Replacing the long-range repulsion in a 12-dot piece of the triangular lattice by a short-range lower bound

The dots, with one orbital each, lie on a triangular grid:

   1       2   3
 4   5       6
   7   8   9  10
    11  12

The 19 nearest-neighbour bonds are 2–3, 4–5, 7–8–9–10, 11–12, 1–4, 1–5, 2–6, 3–6, 4–7, 5–7, 5–8, 6–9, 6–10, 7–11, 8–11, 8–12 and 9–12. The Hamiltonian is H = −t Σ hᵢⱼ + U Σ nᵢ↑nᵢ↓ + Σ Vᵢⱼnᵢnⱼ, where hᵢⱼ = Σσ (c†ᵢσ cⱼσ + h.c.) hops along a bond. Here t = 1 and U = 8, so energies are in units of t. The last sum has each pair of dots once. At r spacings apart, Vᵢⱼ is 2/r rounded to 0.01.

E₀ is the lowest energy of this finite extended Hubbard model with four electrons. How much of the repulsion can a short-range model keep, while staying below it as an operator?

Bounds are rounded outwards (lower ones down, upper ones up), and the uniform repulsion W is rounded down. Errors come from the printed numbers.

Up to one-body terms the repulsion is ½Σᵢⱼ Vᵢⱼnᵢnⱼ, with Vᵢᵢ = U. Some of its rows are:
dot 1: 8.00, 1.00, 0.67, 2.00, 2.00, 0.76, 1.15, 1.00, 0.76, 0.58, 0.76, 0.67
dot 2: 1.00, 8.00, 2.00, 0.76, 1.15, 2.00, 0.76, 1.00, 1.15, 1.00, 0.67, 0.76
dot 3: 0.67, 2.00, 8.00, 0.55, 0.76, 2.00, 0.58, 0.76, 1.00, 1.15, 0.55, 0.67
dot 4: 2.00, 0.76, 0.55, 8.00, 2.00, 0.67, 2.00, 1.15, 0.76, 0.55, 1.00, 0.76
dot 5: 2.00, 1.15, 0.76, 2.00, 8.00, 1.00, 2.00, 2.00, 1.15, 0.76, 1.15, 1.00
dot 6: 0.76, 2.00, 2.00, 0.67, 1.00, 8.00, 0.76, 1.15, 2.00, 2.00, 0.76, 1.00

Put xᵢ = nᵢ − ρᵢ, with ρ = (0.28, 0.31, 0.42, 0.37, 0.32, 0.41, 0.35, 0.32, 0.34, 0.33, 0.3, 0.25) rounded from the density of H's numerical ground state, so that Σxᵢ = 0; all eigenvalues below are on such neutral vectors. If V − W is positive semidefinite on them, dropping ½x·(V − W)x can only lower the energy. This is Onsager's argument, and it leaves the repulsion W and a one-body potential. The simpler model's ground state, tried in the full H, also gives an upper bound. A uniform on-site W can be as large as V's least eigenvalue, 5.253, whose charge pattern is (0.16, −0.03, −0.12, 0.01, −0.36, 0.30, 0.14, 0.48, −0.54, 0.10, −0.36, 0.24). With W = 5.25, the dropped term's mean in H's numerical ground state is spread over V's eigenvectors as follows.

eigenvalue v | ⟨x²⟩ along it | ½(v − 5.25)⟨x²⟩
5.253 | 0.3122 | 0.0005
5.347 | 0.3166 | 0.015
5.491 | 0.3126 | 0.038
5.689 | 0.3119 | 0.068
5.942 | 0.3380 | 0.117
5.992 | 0.2994 | 0.111
6.569 | 0.2726 | 0.180
6.702 | 0.2598 | 0.189
7.494 | 0.1890 | 0.212
9.452 | 0.1300 | 0.273
10.881 | 0.0633 | 0.178

A small semidefinite program then chooses, for each of three ranges, a W that is positive semidefinite on neutral vectors and makes that mean nearly least, and V − W ⪰ 0 is checked exactly after rounding. The longest-ranged W is not shown. The table has each entry where some W isn't 0.

dot or pair | V | W on-site | W up to one bond
1 | 8.00 | 5.54 | 6.80
2 | 8.00 | 5.69 | 6.72
3 | 8.00 | 5.95 | 7.03
4 | 8.00 | 5.59 | 6.91
5 | 8.00 | 5.31 | 6.54
6 | 8.00 | 5.30 | 6.72
7 | 8.00 | 5.01 | 6.26
8 | 8.00 | 5.19 | 6.31
9 | 8.00 | 4.94 | 6.34
10 | 8.00 | 5.99 | 6.31
11 | 8.00 | 5.23 | 6.60
12 | 8.00 | 5.47 | 6.67
1–4 | 2.00 | 0 | 0.99
1–5 | 2.00 | 0 | 0.79
2–3 | 2.00 | 0 | 1.05
2–6 | 2.00 | 0 | 0.88
3–6 | 2.00 | 0 | 1.02
4–5 | 2.00 | 0 | 0.84
4–7 | 2.00 | 0 | 0.69
5–7 | 2.00 | 0 | 0.64
5–8 | 2.00 | 0 | 0.61
6–9 | 2.00 | 0 | 0.67
6–10 | 2.00 | 0 | 0.71
7–8 | 2.00 | 0 | 0.50
7–11 | 2.00 | 0 | 0.59
8–9 | 2.00 | 0 | 0.59
8–11 | 2.00 | 0 | 0.58
8–12 | 2.00 | 0 | 0.68
9–10 | 2.00 | 0 | 0.58
9–12 | 2.00 | 0 | 0.65
11–12 | 2.00 | 0 | 0.88

Each interacting model's energy is certified by Cholesky factorization in every spin sector, in about 2.6 s. The best determinant found, which breaks spin symmetry with |n↑ − n↓| up to 0.45, gives −3.687, which is 0.665 above the last row's upper bound. Errors are measured from that bound, as shares of this correlation energy.

W | largest eigenvalue of V − W | dropped term's mean in H's state | Σ⟨nᵢ↑nᵢ↓⟩ in the simpler model | E₀ ≥ | E₀ ≤ | lower bound's error
none (Hartree) | 10.88 | 8.746 | 0.37 | −13.923 | −2.415 | 1439%
uniform on-site | 5.63 | 1.382 | 0.11 | −5.827 | −4.236 | 222%
on-site | 5.41 | 1.131 | 0.11 | −5.578 | −4.231 | 184%
up to one bond | 2.33 | 0.315 | 0.09 | −4.678 | −4.341 | 49%
up to two bonds | 0.94 | 0.147 | 0.09 | −4.502 | −4.349 | 23%
all of V | 0.00 | 0.000 | 0.08 | −4.353 | −4.352 | –

Cutting V off in the fluctuations x, while keeping the one-body potential, isn't safe. Taking U alone or U and the bonds' Vᵢⱼ as W leaves least eigenvalues of −2.75 and −2.86 in V − W, and gives energies of about −1.950 and −4.109, both above E₀.